Stability against breakup of charges (−3, −1, +6, −2) of masses (5, 3, 1.5, 1) in a plane

Four point charges move in a continuous plane, with H = Σ pᵢ²/2mᵢ + Σᵢ<ⱼ qᵢqⱼ/rᵢⱼ and ħ = 1. Particles 1 to 4 have charges −3, −1, +6, −2 and masses 5, 3, 1.5, 1. E is the bottom of the spectrum, at zero total momentum. Labels such as 13 name groups of particles. Is there a bound state, and by how much?

All bounds are rounded outwards (lower ones down, upper ones up). Percentages come from the printed numbers and, except the first trial function's, are rounded down.

By the HVZ theorem the continuum starts at the lowest breakup into two fragments. A trial energy proves binding only against lower bounds on those. A fragment with no attraction counts as 0, and a pair with attraction −g/r and ν = 1/mᵢ + 1/mⱼ has −2g²/ν. Triples are bounded below by a verified local energy (Barta) or by their pairs. Upper bounds come from Gaussians or from their own breakups. Rounded outwards:
13: g = 18, ν = 13/15, energy [−747.70, −747.69]
23: g = 6, ν = 1, energy −72
34: g = 12, ν = 5/3, energy −172.8
123: [−785.29, −782.48], at least 4.6% below its pair 13
134: [−816.52, −812.01], at least 8.6% below its pair 13
234: [−222.75, −222.18], at least 28% below its pair 34

The breakups are:
fragments | their charges | energy
134 + 2 | +1, −1 | [−816.52, −812.01]
123 + 4 | +2, −2 | [−785.29, −782.48]
13 + 24 | +3, −3 | [−747.70, −747.69]
234 + 1 | +3, −3 | [−222.75, −222.18]
12 + 34 | −4, +4 | −172.8
14 + 23 | −5, +5 | −72
124 + 3 | −6, +6 | 0
The lowest is 134 + 2. If the lowest breakup has oppositely charged fragments, their 1/r tail binds them. Here every breakup is of that type. So the system is bound whatever a trial function gives.

A first trial function is exp(−Σ aᵢⱼrᵢⱼ²), with a₁₃ = 680, a₂₃ = 2.9, a₃₄ = 22 and the rest zero. Its kinetic energy is Σaν ≈ (680 × 13/15 + 2.9 × 1 + 22 × 5/3) ≈ 629. Each ⟨1/r⟩ is √(2π/Ω), where Ω is the pair's resistance in a network of conductances aᵢⱼ: Ω₁₂ = 0.3463, Ω₁₃ = 0.001471, Ω₁₄ = 0.04693, Ω₂₃ = 0.3448, Ω₂₄ = 0.3903, Ω₃₄ = 0.04545. The potential energy is 3 × 4.260 − 18 × 65.36 + 6 × 11.57 − 6 × 4.269 + 2 × 4.012 − 12 × 11.76 ≈ −1253. The total, about −624, is 24% short of −816.52.

Sums of such Gaussians, with every aᵢⱼ locally optimized as a random search adds terms, under a growing cap on their widths, give in ball arithmetic the upper bounds U. Margins are relative, and rounded down.
Gaussians | U | margin below −816.52 | below −812.01 (no proof) | seconds
1 | −639 | −21.8% | −21.4% | 0.02
3 | −789 | −3.38% | −2.84% | 0.08
8 | −813 | −0.432% | 0.121% | 0.3
20 | −821.47 | 0.606% | 1.16% | 1
60 | −823.89 | 0.902% | 1.46% | 2.7
200 | −824.13 | 0.932% | 1.49% | 9.9

U first passes −816.52 with 20 Gaussians. The system is bound, by at least 7.61. A separate splitting of H into triples gives E ≥ −835.4, so the binding energy is at most 23.4.

In the last trial state (⟨1/r⟩ is rounded so as to raise the energy, and ⟨r⟩ is uncertified):
pairs | qᵢqⱼ | ⟨1/r⟩ | ⟨r⟩ | ⟨r⟩ of the pair alone
12 | +3 | 16.573 | 0.118 | –
13 | −18 | 82.699 | 0.0242 | 0.0241
14 | +6 | 17.043 | 0.110 | –
23 | −6 | 17.586 | 0.118 | 0.0833
24 | +2 | 9.9555 | 0.168 | –
34 | −12 | 18.837 | 0.110 | 0.0694